Onsager's bound with moving nuclei: one of charge 4 and mass 1, with four of charge −1

In the 3D continuum and in atomic units, one particle of mass 1 and charge 4 and four of mass 1 and charge −1 interact by Coulomb forces alone. No exchange symmetry is imposed. Bound E, the bottom of the spectrum at zero total momentum.

Final and intermediate bounds are rounded outwards (lower ones down, upper ones up), with their coefficients rounded in the safe direction. Gaps come from the printed bounds.

1. Equal shares. Drop the repulsions, and let each particle split its kinetic energy equally among its attractive pairs. Each of the 4 pairs is a hydrogen atom, ak² − 4/r ≥ −16/(4a), where k is conjugate to r and a = 1/8 + 1/2 = 5/8. So E ≥ −64/(4·(5/8)) = −25.6.

2. Tuned shares. Write the momenta as Q for the positive particle and −Q/4 + vⱼ for the negative ones, where Σ vⱼ = 0. Let S′ = Σ vⱼ². The commutators of rᵢⱼ with −vⱼ and Q are 3/4 and 1 times the canonical one. The kinetic energy is S′/2 + 5Q²/8. Since (3/4)·0.764 + 0.427 = 1, k = −0.764vⱼ + 0.427Q is conjugate to rᵢⱼ, and Σ k² ≤ 0.58370S′ + 0.72932Q². With a = 0.856, aΣ k² is at most the kinetic energy, term by term, so E ≥ −64/(4·0.856) = −2000/107 ≥ −18.70.

3. Onsager's argument. Split 1/r = w + s with s = δ/(e^(δr) − 1). At wavenumber cδ, w's Fourier transform is proportional to 1/c² − Σ 2n/(n² + c²)², which is positive (Mathieu). So Σ qᵢqⱼw ≥ 0 with i = j included, and w(0) = δ/2. The w terms of all pairs are at least −(16 + 4)δ/4. Of the s terms keep only the attractions, with the last step's a and Hulthén's ak² − 4s ≥ −(4 − aδ)²/(4a):
E ≥ −4(4 − 0.856δ)²/(4·0.856) − 5δ ≥ −18.70 + 3δ − 0.856δ². At δ = 1.8, E ≥ −16.08.

4. A trial state. Form an atom. In a product of e^(−ζr) about a nucleus, the recoil's cross terms vanish, and the reduced mass is 1/2. Each pair repels by 5ζ/8.
With four particles attached, the energy 4ζ² − 16ζ + 15ζ/4 is −2401/256 at ζ = 49/32.
So E ≤ −2401/256 ≤ −9.37.

Result: −16.08 ≤ E ≤ −9.37. Relative to the trial state's total binding, 9.37, the gaps are 173% (equal shares), 99.6% (tuned shares) and 71.6% (Onsager).

Second case. One particle of mass 2 and charge 4 and four of mass 1 and charge −1 interact by Coulomb forces alone.

1. Equal shares. Each of the 4 pairs is a hydrogen atom, ak² − 4/r ≥ −16/(4a), where k is conjugate to r and a = 1/16 + 1/2 = 9/16. So E ≥ −64/(4·(9/16)) = −256/9 ≥ −28.45.

2. Tuned shares. The kinetic energy is S′/2 + 3Q²/8. Since (3/4)·0.845 + 0.36625 = 1, k = −0.845vⱼ + 0.36625Q is conjugate to rᵢⱼ, and Σ k² ≤ 0.71403S′ + 0.53656Q². With a = 0.698, aΣ k² is at most the kinetic energy, term by term, so E ≥ −64/(4·0.698) = −8000/349 ≥ −22.93.

3. Onsager's argument. The w terms of all pairs are at least −(16 + 4)δ/4.
E ≥ −4(4 − 0.698δ)²/(4·0.698) − 5δ ≥ −22.93 + 3δ − 0.698δ². At δ = 2.1, E ≥ −19.71.

4. A trial state. Form an atom. In a product of e^(−ζr) about a nucleus, the recoil's cross terms vanish, and the reduced mass is 2/3. Each pair repels by 5ζ/8.
With four particles attached, the energy 3ζ² − 16ζ + 15ζ/4 is −2401/192 at ζ = 49/24.
So E ≤ −2401/192 ≤ −12.50.

Result: −19.71 ≤ E ≤ −12.50. Relative to the trial state's total binding, 12.50, the gaps are 128% (equal shares), 83.4% (tuned shares) and 57.7% (Onsager).

Third case. One particle of mass 4 and charge 4 and four of mass 1 and charge −1 interact by Coulomb forces alone.

1. Equal shares. Each of the 4 pairs is a hydrogen atom, ak² − 4/r ≥ −16/(4a), where k is conjugate to r and a = 1/32 + 1/2 = 17/32. So E ≥ −64/(4·(17/32)) = −512/17 ≥ −30.12.

2. Tuned shares. The kinetic energy is S′/2 + Q²/4. Since (3/4)·0.906 + 0.3205 = 1, k = −0.906vⱼ + 0.3205Q is conjugate to rᵢⱼ, and Σ k² ≤ 0.82084S′ + 0.41089Q². With a = 0.608, aΣ k² is at most the kinetic energy, term by term, so E ≥ −64/(4·0.608) = −500/19 ≥ −26.32.

3. Onsager's argument. The w terms of all pairs are at least −(16 + 4)δ/4.
E ≥ −4(4 − 0.608δ)²/(4·0.608) − 5δ ≥ −26.32 + 3δ − 0.608δ². At δ = 2.5, E ≥ −22.62.

4. A trial state. Form an atom. In a product of e^(−ζr) about a nucleus, the recoil's cross terms vanish, and the reduced mass is 0.8. Each pair repels by 5ζ/8.
With four particles attached, the energy 5ζ²/2 − 16ζ + 15ζ/4 is −15.00625 at ζ = 2.45.
So E ≤ −15.00625 ≤ −15.00.

Result: −22.62 ≤ E ≤ −15.00. Relative to the trial state's total binding, 15.00, the gaps are 101% (equal shares), 75.5% (tuned shares) and 50.8% (Onsager).

Fourth case. One particle of mass 10 and charge 4 and four of mass 1 and charge −1 interact by Coulomb forces alone.

1. Equal shares. Each of the 4 pairs is a hydrogen atom, ak² − 4/r ≥ −16/(4a), where k is conjugate to r and a = 1/80 + 1/2 = 0.5125. So E ≥ −64/(4·0.5125) = −1280/41 ≥ −31.22.

2. Tuned shares. The kinetic energy is S′/2 + 0.175Q². Since (3/4)·0.956 + 0.283 = 1, k = −0.956vⱼ + 0.283Q is conjugate to rᵢⱼ, and Σ k² ≤ 0.91394S′ + 0.32036Q². With a = 0.546, aΣ k² is at most the kinetic energy, term by term, so E ≥ −64/(4·0.546) = −8000/273 ≥ −29.31.

3. Onsager's argument. The w terms of all pairs are at least −(16 + 4)δ/4.
E ≥ −4(4 − 0.546δ)²/(4·0.546) − 5δ ≥ −29.31 + 3δ − 0.546δ². At δ = 2.7, E ≥ −25.20.

4. A trial state. Form an atom. In a product of e^(−ζr) about a nucleus, the recoil's cross terms vanish, and the reduced mass is 10/11. Each pair repels by 5ζ/8.
With four particles attached, the energy 2.2ζ² − 16ζ + 15ζ/4 is −12005/704 at ζ = 245/88.
So E ≤ −12005/704 ≤ −17.05.

Result: −25.20 ≤ E ≤ −17.05. Relative to the trial state's total binding, 17.05, the gaps are 83.1% (equal shares), 71.9% (tuned shares) and 47.8% (Onsager).